Low levels of a sum of two powers in six dimensions, bounded by tangent power laws

In the continuum in six dimensions, H = −∇² + V(r) (ħ = 1, mass ½), with V(r) = r^(3/2) − 4/√r. A level (n,ℓ) has n radial nodes and angular momentum ℓ. Bound (0,0), (0,1), (1,0), (2,0), (1,2), (0,4), (2,1), (1,3) and (3,0), with errors relative to each level's kinetic energy.

Bounds are rounded outwards (lower ones down, upper ones up). Errors and gaps come from the printed numbers.

Here V′ = 2/r^(3/2) + 1.5√r is positive, and V″ = 3(0.25 − 1/r²)/√r. If V is a convex function of h(r), each tangent c + a h lies below V and bounds every level from below, by min–max. Concavity gives upper bounds. Any contact radius t is valid. The tables round the best t, and give the tangent's a and c, the level in the potential a h, and the bound that results. Errors are measured from the middle of the node count's intervals, in the last table.

For h = −1/r, rV″ + 2V′ = 1/r^(3/2) + 3.75√r is positive, so V is convex in h. Then a = √t (2 + 1.5t²) and c = 0.5(5t² − 4)/√t. The Coulomb levels give E ≥ c − 0.25a²/N², with N = n + ℓ + 2.5. This is best where t³V′ = t^(3/2) (2 + 1.5t²) equals 2N².
level | N | t | a | c | level of a h | lower | error
(0,0) | 2.5 | 1.63 | 7.642 | 3.636 | −2.336 | 1.30 | 24%
(0,1) | 3.5 | 2.1 | 12.484 | 6.228 | −3.181 | 3.04 | 20%
(1,0) | 3.5 | 2.1 | 12.484 | 6.228 | −3.181 | 3.04 | 50%
(2,0) | 4.5 | 2.4 | 16.4834 | 8.0042 | −3.3544 | 4.64 | 62%
(1,2) | 5.5 | 2.7 | 21.254 | 9.874 | −3.733 | 6.14 | 36%
(0,4) | 6.5 | 3 | 26.847 | 11.836 | −4.265 | 7.57 | 12%
(2,1) | 5.5 | 2.7 | 21.254 | 9.874 | −3.733 | 6.14 | 55%
(1,3) | 6.5 | 3 | 26.847 | 11.836 | −4.265 | 7.57 | 32%
(3,0) | 5.5 | 2.7 | 21.254 | 9.874 | −3.733 | 6.14 | 70%

For h = r², rV″ − V′ = −5/r^(3/2) − 0.75√r is negative, so V is concave in h. Then a = (1/t² + 0.75)/√t and c = 0.25(t² − 20)/√t. The oscillator gives E ≤ c + M√a, with M = 4n + 2ℓ + 6. This is best where t³V′ = t^(3/2) (2 + 1.5t²) equals 0.5M².
level | M | t | a | c | level of a h | upper | error
(0,0) | 6 | 1.85 | 0.7662 | −3.047 | 5.252 | 2.21 | 10%
(0,1) | 8 | 2.2 | 0.64495 | −2.555 | 6.425 | 3.87 | 6.4%
(1,0) | 10 | 2.6 | 0.55687 | −2.053 | 7.462 | 5.41 | 14%
(2,0) | 14 | 3.2 | 0.47385 | −1.364 | 9.637 | 8.28 | 15%
(1,2) | 14 | 3.2 | 0.47385 | −1.364 | 9.637 | 8.28 | 8.6%
(0,4) | 14 | 3.2 | 0.47385 | −1.364 | 9.637 | 8.28 | 2.9%
(2,1) | 16 | 3.5 | 0.44453 | −1.036 | 10.668 | 9.64 | 12%
(1,3) | 16 | 3.5 | 0.44453 | −1.036 | 10.668 | 9.64 | 7.2%
(3,0) | 18 | 3.7 | 0.42788 | −0.820 | 11.774 | 10.96 | 14%

For h = −1/√r, rV″ + 3V′/2 = 3√r is positive, so V is convex in h. Then a = 4 + 3t² and c = 4t^(3/2). By scaling, E ≥ c + ε a^(4/3), where ε is a node-count bound for −∇² − 1/√r.
level | ε | t | a | c | level of a h | lower | error
(0,0) | −0.24888 | 1.68 | 12.467 | 8.710 | −7.195 | 1.51 | 16%
(0,1) | −0.2006 | 2.1 | 17.23 | 12.173 | −8.927 | 3.24 | 13%
(1,0) | −0.19159 | 2.2 | 18.52 | 13.053 | −9.388 | 3.66 | 33%
(2,0) | −0.15854 | 2.6 | 24.280 | 16.769 | −11.146 | 5.62 | 41%
(1,2) | −0.14538 | 2.9 | 29.230 | 19.754 | −13.090 | 6.66 | 25%
(0,4) | −0.1341 | 3.1 | 32.830 | 21.832 | −14.097 | 7.73 | 8.5%
(2,1) | −0.1411 | 2.9 | 29.230 | 19.754 | −12.705 | 7.04 | 37%
(1,3) | −0.13093 | 3.1 | 32.830 | 21.832 | −13.764 | 8.06 | 23%
(3,0) | −0.13672 | 3 | 31.000 | 20.785 | −13.314 | 7.47 | 46%

For h = r^(3/2), rV″ − V′/2 = −4/r^(3/2) is negative, so V is concave in h. Then a = 4/(3t²) + 1 and c = −16/(3√t). By scaling, E ≤ c + ε a^(4/7), where ε is a node-count bound for −∇² + r^(3/2).
level | ε | t | a | c | level of a h | upper | error
(0,0) | 4.9868 | 1.83 | 1.398 | −3.943 | 6.039 | 2.10 | 6.1%
(0,1) | 6.409 | 2.2 | 1.2755 | −3.596 | 7.365 | 3.77 | 3.2%
(1,0) | 7.6427 | 2.5 | 1.21333 | −3.373 | 8.536 | 5.17 | 7.9%
(2,0) | 10.161 | 3.1 | 1.1387 | −3.029 | 10.944 | 7.92 | 7.1%
(1,2) | 10.27 | 3.1 | 1.1387 | −3.029 | 11.061 | 8.04 | 3.6%
(0,4) | 10.413 | 3.2 | 1.13021 | −2.9814 | 11.1674 | 8.186 | 0.96%
(2,1) | 11.427 | 3.4 | 1.11534 | −2.8924 | 12.1625 | 9.28 | 5.1%
(1,3) | 11.543 | 3.4 | 1.1153 | −2.892 | 12.286 | 9.40 | 2.6%
(3,0) | 12.583 | 3.6 | 1.1029 | −2.811 | 13.307 | 10.50 | 6.2%

A validated node count gives the true levels. They are shown with the gap between the best bounds above, the uncertified kinetic energy and mean radius, and the local power 1 + rV″/V′ there:
level | E between | envelope gap | ⟨T⟩ | ⟨r⟩ | power
(0,0) | 1.940 and 1.941 | 23% | 2.62 | 1.77 | 0.90
(0,1) | 3.667 and 3.668 | 17% | 3.17 | 2.17 | 1.06
(1,0) | 4.879 and 4.880 | 41% | 3.70 | 2.42 | 1.13
(2,0) | 7.584 and 7.585 | 49% | 4.74 | 2.96 | 1.24
(1,2) | 7.869 and 7.870 | 29% | 4.76 | 3.04 | 1.25
(0,4) | 8.1397 and 8.1398 | 9.5% | 4.80 | 3.14 | 1.26
(2,1) | 9.010 and 9.011 | 43% | 5.26 | 3.24 | 1.27
(1,3) | 9.261 and 9.262 | 25% | 5.28 | 3.32 | 1.28
(3,0) | 10.143 and 10.144 | 53% | 5.75 | 3.43 | 1.30

Of the eight steps between these levels in order of energy, the envelopes prove (0,0) < (0,1) and (1,0) < (2,0).